Closed-form bounds for a C₁₂H₁₂ hydrocarbon with one square in the Hubbard model

The molecule is C₁₂H₁₂, with the SMILES C=CC(=C)C(=C)C(=C)C1=CC=C1. Its 12 carbons, numbered in that order, have one π orbital each, and the 12 bonds are 1–2–3–4, 5–6, 7–8, 9–10–11–12, 3–5, 5–7, 7–9 and 9–12. The Hamiltonian is H = −t Σ hᵢⱼ + U Σ nᵢ↑nᵢ↓, where hᵢⱼ = Σσ (c†ᵢσ cⱼσ + h.c.) hops along a bond. Here t = 1 and U = 12, so energies are in units of t.

We bracket E₀, the lowest energy of this finite lattice model with 12 π electrons, from the bond graph and its spectrum. Working figures are rounded, while bounds come from interval arithmetic.

Bounds are rounded outwards (lower ones down, upper ones up), and working figures to the nearest. Gaps and percentages come from the printed bounds.

The graph is bipartite, with the six atoms 1, 3, 6, 7, 10 and 12 on one sublattice and six on the other, so by Lieb's theorem the ground state has spin 0. Its adjacency matrix A has two zero eigenvalues, and the others are ±x, where y = x² solves y⁵ − 12y⁴ + 48y³ − 74y² + 40y − 6 = 0. So x = 2.32631, 1.96019, 1.36648, 0.79719 and 0.49311. Dropping the repulsion gives E₀ ≥ −2Σx ≥ −13.887.

Langer and Mattis's bound splits H − 36 by spin, into two copies of Tσ + 3Σsᵢ(nᵢσ − ½), where Tσ is one spin's hopping and sᵢ = 2nᵢ,−σ − 1 = ±1 is conserved. With s the diagonal matrix of those signs, each is at least −½tr√(A² + 9 − 3(As + sA)). Changing sign on one sublattice reverses only the last term, so by concavity it can be dropped:
E₀ ≥ 36 − tr√(A² + 9) ≈ 36 − 2(3.7963 + 3.5836 + 3.2966 + 3.1041 + 3.0403) − 2×3 = −3.6418, and the certified bound is E₀ ≥ −3.642.

Counting closed walks avoids the eigenvalues. From tr A² = 24, Jensen's inequality gives E₀ ≥ 36 − 12√(2 + 9) ≥ −3.800. The graph has 12 bonds, 16 two-bond paths, 20 three-bond paths, four three-armed stars, one 4-cycle and one tailed 4-cycle, so tr A⁴ = 2×12 + 4×16 + 8×1 = 96 and tr A⁶ = 2×12 + 12×16 + 6×20 + 12×4 + 48×1 + 12×1 = 444. The Gauss rule with these moments of y = x² has nodes at the roots of 4y² − 21y + 10, 0.530 and 4.720, with weights 7.790 and 4.210. It can only overestimate √(y + 9), whose fourth derivative is negative, so E₀ ≥ −3.643, which recovers 99% of the 0.158 that Jensen lost.

For upper bounds, let the two spins fill the negative levels of −A with opposite staggered potentials ±Δ. At Δ = 5.8, with ω = √(x² + Δ²), each eigenvalue ±x contributes −x²/ω to the hopping energy and Δ/ω to the total staggered moment.

x | eigenvalues | ω | x²/ω | Δ/ω
2.32631 | 2 | 6.24914 | 0.86599 | 0.92813
1.96019 | 2 | 6.12228 | 0.62760 | 0.94736
1.36648 | 2 | 5.95880 | 0.31336 | 0.97335
0.79719 | 2 | 5.85453 | 0.10855 | 0.99069
0.49311 | 2 | 5.82092 | 0.04177 | 0.99641
0.00000 | 2 | 5.80000 | 0.00000 | 1.00000

The hopping energy is −3.91454, and the moment per atom is m = 0.972657. Each atom's double occupancy is (1 − mᵢ²)/4, and uneven moments only lower the total, so this spin-density wave's repulsion is at most 36(1 − m²) ≈ 1.94178, and E₀ ≤ −1.972. A self-consistent unrestricted determinant reaches −1.976, with |n↑ − n↓| = 0.99 (1, 4, 6, 8), 0.97 (2, 10, 11, 12) and 0.96 (3, 5, 7, 9) on the atoms in brackets.

A product of singlets puts the two-electron ground state on 1–2, 3–4, 5–6, 7–8, 9–12 and 10–11 (6 − √40 = −0.3246 each). The other six bonds average to zero, so E₀ ≤ −1.947.

With the unrestricted determinant, −3.642 ≤ E₀ ≤ −1.976, a gap of 84% of that state's binding energy from separate atoms. The ground state is also a trial state at any other U′, with energy E₀ + (U′ − 12)D, where D = Σ⟨nᵢ↑nᵢ↓⟩. Langer and Mattis's bound is −6.421 at U′ = 5.5 and −1.174 at U′ = 40.5, so (−1.174 + 1.976)/28.5 ≤ D ≤ (−1.976 + 6.421)/6.5. The mean double occupancy D/12 therefore lies between 0.002 and 0.057.